5 particles with the Gaussian core exp(−2r²) in a periodic 3D cell

5 identical classical particles lie in a periodic cell of volume 5, which is the primitive cell of an fcc lattice. They and their images interact by v(r) = exp(−2r²). Enclose e₀, the least value of the energy per particle e.

Bounds, including those on the frustration, are rounded outwards (lower ones down, upper ones up). Gaps come from the printed bounds.

The edges are 1.919, 1.919, 1.919, and the wave exp(2πik·x) with indices (n₁ n₂ n₃) has k² = q/7.368, where q = 3n₁² + 3n₂² + 3n₃² − 2n₁n₂ − 2n₁n₃ − 2n₂n₃. Take Ewald's split v = s + w with w = v and s = 0, as this Gaussian is wide, and let a hat denote the Fourier transform. Then e = b + ½ Σ s(r) + ½ Σ m ŵ(k). The first sum is over a particle's partners and images, averaged over particles, and the second over k ≠ 0, with m = |Σ exp(2πik·x)|²/25. The constant is b = [ŵ(0) − w(0)]/2 = 0.48435. Both sums are nonnegative, so e₀ ≥ 0.4843.

A Bravais lattice fits if its reciprocal basis has integer indices with determinant ±5. The best found are:
basis | q | first three r (partners) | ½ Σ m ŵ | e, at most
(1 −1 0) (2 1 1) (1 0 2) | 8, 8, 11 | 0.94 (2), 1.152 (6), 1.273 (6) | 0.0316 | 0.5160
(1 0 1) (0 1 2) (1 2 0) | 4, 11, 11 | 0.858 (4), 1.214 (4), 1.487 (8) | 0.140 | 0.625
(1 0 0) (1 1 2) (1 3 1) | 3, 8, 19 | 0.665 (2), 1.016 (4), 1.33 (2) | 0.276 | 0.761
(1 0 1) (0 1 1) (3 3 1) | 4, 4, 27 | 0.543 (2), 1.086 (2), 1.384 (8) | 0.289 | 0.774
None of 304 numerical descents beats the first.

Following Delsarte and Yudin, move a function g(x) = Σ g_k cos(2πk·x)/5 from the first sum to the second. Both stay nonnegative if g lies below s summed over images and g_k ≥ −ŵ(k), and the bound rises by [g₀ − g(0)]/2. Linear programs find g, and Taylor bounds on boxes prove the inequality. Gaps are relative to the 0.0317 between b and the upper bound. Unused waves have g_k = 0, so their ½ Σ m ŵ is dropped, which is listed for the best trial on the same scale. The relaxed (dual) optimum can give an unused wave an impossible m ≤ −0.002, and the first with k² < 5.5 is named.
q up to | waves | lower bound | gap | dropped | violated | seconds
4 | 14 | no gain | – | 100% | – | 0.06
8 | 26 | 0.5028 | 42% | 12% | m(2 2 0) = −0.33 | 0.2
16 | 64 | 0.5114 | 15% | under 0.1% | m(3 2 1) = −0.071 | 0.1
27 | 168 | 0.5115 | 14% | under 0.1% | – | 0.2
36 | 258 | no gain | – | under 0.1% | – | 0.1
So 0.5115 ≤ e₀ ≤ 0.5160.

Some waves of the best certificate, with m averaged over those related by symmetry (uncertified; 0 means zero within the solvers' tolerance):
indices | number | q | k | ŵ | ŵ + g_k | m, relaxed | m, trial
(1 1 1) | 8 | 3 | 0.638 | 0.264 | 0.213 | 0 | 0
(1 1 0) | 6 | 4 | 0.737 | 0.135 | 0.0989 | 0 | 0
(2 1 1) | 12 | 8 | 1.042 | 0.00927 | 0 | 0.39 | 0.50
(2 2 1) | 24 | 11 | 1.222 | 0.00124 | 0 | 0.38 | 0.25
(2 2 2) | 8 | 12 | 1.276 | 0.000636 | 0 | 0.024 | 0
(2 2 0) | 6 | 16 | 1.474 | 4.37×10⁻⁵ | 0.0023 | 0 | 0
(3 2 2) | 24 | 19 | 1.606 | 5.86×10⁻⁶ | 0 | 0.040 | 0.25
(3 2 1) | 24 | 20 | 1.648 | 3.00×10⁻⁶ | 0.00018 | 0 | 0
(3 3 2) | 24 | 24 | 1.805 | 2.06×10⁻⁷ | 0 | 0.43 | 0.25
Over all waves, and from unrounded values, the trial's ½ Σ (ŵ + g_k) m is under 1% of the gap, and its pairs' s − g is the rest.

The infinite bcc crystal has e = 0.50793. This cell provably frustrates it, by between 0.0035 and 0.0081 per particle.